A one-dimensional cluster A₃B₃ with contact forces

The real line holds three bosons A of mass 5 and three bosons B of mass 1. H = Σpᵢ²/2mᵢ + Σgᵢⱼδ(xᵢ − xⱼ) over 15 pairs (ħ = 1), where g(AA) = −2, g(AB) = −1 and g(BB) = −1. Is A₃B₃ stable, and where is the bottom E of its spectrum?

Decimal bounds, including those on the margin of stability, are rounded outwards (lower ones down, upper ones up). Percentages come from the printed bounds.

A pair of reduced mass μ has the cusp exp(−κ|x|), with κ = −μg: κ(AA) = 2 × 5/2 = 5, κ(AB) = 1 × 5/6 = 5/6 and κ(BB) = 1 × 1/2 = 1/2. So A₂ is bound at −½ × 5 × 2 = −5, AB is bound at −½ × 5/6 × 1 = −5/12 and B₂ is bound at −½ × 1/2 × 1 = −1/4.

Hall–Post: the internal kinetic energy is the sum of the pairs' relative ones with weights (mᵢ + mⱼ)/18, and each weight divides that pair's energy. That gives E ≥ −3 × 5/(5/9) − 9 × (5/12)/(1/3) − 3 × (1/4)/(1/9) = −45.

Barta: E is at least the least Hψ/ψ of any positive ψ. The product ψ of the 15 cusps cancels every δ, and decays in each gap at the rate a = Σκ of the pairs spanning it. With vᵢ = −∂ᵢ ln ψ/mᵢ, the ten orderings up to reflection have
ordering | a | v | Hψ/ψ = −Σ½mv² | probability
AAABBB | 25/2, 15, 15/2, 6, 7/2 | −5/2, −1/2, 3/2, 3/2, 5/2, 7/2 | −129/4 | 0.1854
AABABB | 25/2, 15, 91/6, 6, 7/2 | −5/2, −1/2, −1/6, 11/6, 5/2, 7/2 | −407/12 | 0.0917
AABBAB | 25/2, 15, 91/6, 43/3, 7/2 | −5/2, −1/2, −1/6, 5/6, 13/6, 7/2 | −1241/36 | 0.0384
AABBBA | 25/2, 15, 91/6, 43/3, 25/2 | −5/2, −1/2, −1/6, 5/6, 11/6, 5/2 | −407/12 | 0.0107
ABAABB | 25/2, 43/3, 91/6, 6, 7/2 | −5/2, −11/6, −1/6, 11/6, 5/2, 7/2 | −1261/36 | 0.0960
ABABAB | 25/2, 43/3, 91/6, 43/3, 7/2 | −5/2, −11/6, −1/6, 5/6, 13/6, 7/2 | −427/12 | 0.0402
ABABBA | 25/2, 43/3, 91/6, 43/3, 25/2 | −5/2, −11/6, −1/6, 5/6, 11/6, 5/2 | −1261/36 | 0.0112
ABBAAB | 25/2, 43/3, 91/6, 43/3, 7/2 | −5/2, −11/6, −5/6, 1/6, 13/6, 7/2 | −427/12 | 0.0402
BAAABB | 7/2, 43/3, 91/6, 6, 7/2 | −7/2, −13/6, −1/6, 11/6, 5/2, 7/2 | −427/12 | 0.3427
BAABAB | 7/2, 43/3, 91/6, 43/3, 7/2 | −7/2, −13/6, −1/6, 5/6, 13/6, 7/2 | −1301/36 | 0.1435
The least value, in BAABAB, proves E ≥ −1301/36 ≥ −36.1389. The probabilities go as 1/Πa, and averaging with their unrounded values gives E ≤ −34.7719.

The v need not be a gradient. Squaring ∂ᵢ + mᵢvᵢ proves E ≥ −max Σ½mv² whenever the separation speeds of two neighbours, before and after their exchange, add up to at least −2g: 4 for AA, 2 for AB and 2 for BB. The optimum rounds to this, with v reversed and negated in mirror images.
ordering | v | Σ½mv²
AAABBB | −2.56, −0.56, 1.44, 1.77, 2.77, 3.77 | 34.86135
AABABB | −2.53, −0.53, 0.11, 1.78, 2.64, 3.64 | 34.74115
AABBAB | −2.52, −0.52, 0.01, 1.01, 2.15, 3.51 | 34.7784
AABBBA | −2.53, −0.53, −0.11, 0.89, 1.89, 2.53 | 34.8949
ABAABB | −2.5, −1.57, −0.21, 1.79, 2.6, 3.6 | 34.83795
ABABAB | −2.5, −1.66, −0.19, 0.94, 2.13, 3.45 | 34.82835
ABABBA | −2.49, −1.76, −0.18, 0.82, 1.82, 2.5 | 34.74745
ABBAAB | −2.5, −1.72, −0.72, 0.15, 2.15, 3.42 | 34.8241
BAAABB | −3.25, −2.18, −0.18, 1.82, 2.51, 3.51 | 34.83435
BAABAB | −3.32, −2.16, −0.16, 0.84, 2.15, 3.37 | 34.8267
In BAAABB, for instance, BA has 1.07 + 0.93 = 2 with ABAABB, AA has 2 × 2 = 4, AB has 0.69 + 1.31 = 2 with BAABAB and BB has 2 × 1 = 2. Hence E ≥ −34.8949.

For an upper bound, let the rate in a gap depend freely on the two groups that it separates: a = 12.6 for A–A₂B₃, 3.5 for B–A₃B₂, 15.2 for A₂–AB₃, 14.3 for AB–A₂B₂, 6.1 for B₂–A₃B, 7.9 for A₃–B₃ and 15.1 for A₂B–AB₂.
ordering | probability, rounded to sum to 1 | v | Σ½mv² | contacts Σga
AAABBB | 0.1736 | −2.52, −0.52, 1.46, 1.8, 2.6, 3.5 | 33.01 | −25.2 − 30.4 − 7.9 − 6.1 − 3.5 = −73.1
AABABB | 0.0908 | −2.52, −0.52, 0.1, 1.8, 2.6, 3.5 | 34.16 | −25.2 − 15.2 − 15.1 − 6.1 − 3.5 = −65.1
AABBAB | 0.0387 | −2.52, −0.52, 0.1, 0.8, 2.16, 3.5 | 34.67 | −25.2 − 15.2 − 15.1 − 14.3 − 3.5 = −73.3
AABBBA | 0.0108 | −2.52, −0.52, 0.1, 0.8, 1.7, 2.52 | 34.20 | −25.2 − 15.2 − 15.1 − 14.3 − 12.6 = −82.4
ABAABB | 0.0965 | −2.52, −1.7, −0.16, 1.8, 2.6, 3.5 | 34.99 | −12.6 − 14.3 − 30.2 − 6.1 − 3.5 = −66.7
ABABAB | 0.0412 | −2.52, −1.7, −0.16, 0.8, 2.16, 3.5 | 35.49 | −12.6 − 14.3 − 15.1 − 14.3 − 3.5 = −59.8
ABABBA | 0.0114 | −2.52, −1.7, −0.16, 0.8, 1.7, 2.52 | 35.03 | −12.6 − 14.3 − 15.1 − 14.3 − 12.6 = −68.9
ABBAAB | 0.0412 | −2.52, −1.7, −0.8, 0.16, 2.16, 3.5 | 35.49 | −12.6 − 14.3 − 15.1 − 28.6 − 3.5 = −74.1
BAAABB | 0.3475 | −3.5, −2.16, −0.16, 1.8, 2.6, 3.5 | 35.46 | −3.5 − 28.6 − 30.2 − 6.1 − 3.5 = −71.9
BAABAB | 0.1483 | −3.5, −2.16, −0.16, 0.8, 2.16, 3.5 | 35.96 | −3.5 − 28.6 − 15.1 − 14.3 − 3.5 = −65
The unrounded entries give E ≤ −34.7931, and sums of 3, 8 and 24 such functions, which lack in–out correlation between identical particles, give −34.7963, −34.8002 and −34.8015 (0.90 s).

Against E ≤ −34.8015, relative gaps are 29% for Hall–Post, 3.8% for Barta and 0.072% for the unrounded v, whose bound is −34.8265 (40 ms). Uncertified, the optimum's multipliers (and the trial state) give probability 0.363 (0.353) to BAAABB, 0.158 (0.170) to AAABBB and 0.155 (0.149) to BAABAB, the trial state's three likeliest orderings, while ⟨δ⟩ is 7.01 (7.01) for AA, 2.49 (2.49) for AB and 1.74 (1.72) for BB.

The same bound on the fragments gives thresholds of at least −28.3019 for B + A₃B₂, at least −23.6888 for B₂ + A₃B, −21 for A₃ + B₃, at least −12.9827 for A + A₂B₃, at least −9.5603 for AB + A₂B₂, at least −8.3481 for A₂ + AB₃ and at least −8.0127 for A₂B + AB₂. So A₃B₃ is stable, by at least 6.4996, or about 19% of |E|.